The hyperfine ground state of a metal ion with 15 nuclei

A spin 3/2, S₁, has H = Σ A S₁·I (model values, MHz) with 1 × ⁵¹V (I = 7/2, A = 50), 6 × ¹⁹F (I = 1/2, A = 24), 2 × ¹H (I = 1/2, A = 12) and 6 × ¹H (I = 1/2, A = −3). Bound the lowest energy E₀.

Bounds are rounded outwards (lower ones down, upper ones up), term by term in the sums for δ. Errors come from the printed bounds.

E₀ is at least the sum of the minima of H's parts, and for spins a ≤ b a dot product lies between −a(b+1) and ab. Nucleus by nucleus, E₀ ≥ −50×(3/2)×(7/2 + 1) − 6×24×(1/2)×(3/2 + 1) − 2×12×(1/2)×(3/2 + 1) − 6×3×(3/2)×(1/2) = −561.

Call the groups' total spins S₂ to S₅. A star of bonds has no sign problem, so by Perron–Frobenius the ground state has each at its largest size, K = 7/2 for S₂, 6×1/2 = 3 for S₃, 2×1/2 = 1 for S₄ and 6×1/2 = 3 for S₅. Lieb–Mattis gives its total spin, S = |7/2 + 3 + 1 − 3 − 3/2| = 3. The collinear state gives E₀ ≤ −(3/2)×(50×7/2 + 24×3 + 12×1 + 3×3) = −402, and group by group E₀ ≥ −50×(3/2)×(7/2 + 1) − 24×(3/2)×(3 + 1) − 12×1×(3/2 + 1) − 3×(3/2)×3 = −525.

Slice the couplings into nested layers, each with one coupling to a sum of spins S(…):
  26 S₁·S₂ ≥ −26×(3/2)×(7/2 + 1) = −175.5
  12 S₁·S(2,3) ≥ −12×(3/2)×(13/2 + 1) = −135
  12 S₁·S(2,3,4) ≥ −12×(3/2)×(15/2 + 1) = −153
  −3 S₁·S₅ ≥ −3×(3/2)×3 = −13.5
So E₀ ≥ −477.

The negative couplings give at least −13.5, and the positive ones can be treated better. Split S₁ into 3 spins 1/2, and minimize each alone. For spin 1/2 and A > 0 the ground state has every group up and the central spin down, mixed with single flip-flops. Its energy is −ΣAK/2 − δ, where the secular equation reads δ = Σ A²K/(2ΣAK + 2δ − A). Here 2ΣAK = 518 and A²K = 50²×7/2 = 8750, 24²×3 = 1728, 12²×1 = 144. The right side falls with δ, so upper and lower bounds alternate, starting from half the largest A:
  δ ≤ 25 gives δ ≥ 8750/518 + 1728/544 + 144/556 ≥ 16.89 + 3.17 + 0.25 = 20.31
  δ ≥ 20.31 gives δ ≤ 8750/508.62 + 1728/534.62 + 144/546.62 ≤ 17.21 + 3.24 + 0.27 = 20.72
  δ ≤ 20.72 gives δ ≥ 8750/509.44 + 1728/535.44 + 144/547.44 ≥ 17.175 + 3.227 + 0.263 = 20.665
  δ ≥ 20.665 gives δ ≤ 8750/509.33 + 1728/535.33 + 144/547.33 ≤ 17.18 + 3.228 + 0.264 = 20.672
So E₀ ≥ −13.5 − 3×(518/4 + 20.672) = −464.016.

From above, couple spins of sizes a and b to c (a ⊗ b → c), step by step. In a coupled state Sᵢ acts as gᵢS(X) (projection theorem), with g = 1 at first. Joining X to Y adds the energy G times the product S(X)·S(Y), where G = Σ A gᵢgⱼ over the bonds between them:
  Align S(2,3) to 13/2: g = 6/13 for spin 3 and 7/13 for spin 7/2.
  S₁ with S(2,3), 3/2 ⊗ 13/2 → 5: product (30 − 3.75 − 48.75)/2 = −11.25, G = 50×(7/13) + 24×(6/13) = 38, energy −427.5; g scales by (3.75 − 11.25)/30 = −1/4 and 5/4.
  S(1,2,3) with S₄, 5 ⊗ 1 → 6: product (42 − 30 − 2)/2 = 5, G = 12×(−1/4) = −3, energy −15; g scales by (30 + 5)/42 = 5/6 and 1/6.
  S(1,2,3,4) with S₅, 6 ⊗ 3 → 3: product (12 − 42 − 12)/2 = −21, G = −3×(−5/24) = 0.625, energy −13.125.
So E₀ ≤ −427.5 − 15 − 13.125 = −455.625, with S = 3.

Diagonalizing 359 states certifies −462.51 ≤ E₀ ≤ −462.50 MHz. Measured from the upper end, and relative to the 60.5 that it gains below the collinear state, the errors are 163% for nuclei, 103% for groups, 24% for layers, 2.5% for δ and 11% for the coupled state. At total Sᶻ = 3, ⟨Sᶻ⟩ ≈ −1.090 for S₁, 2.867 for S₂, 2.585 for S₃, 0.886 for S₄ and −2.249 for S₅, which add up to it apart from rounding.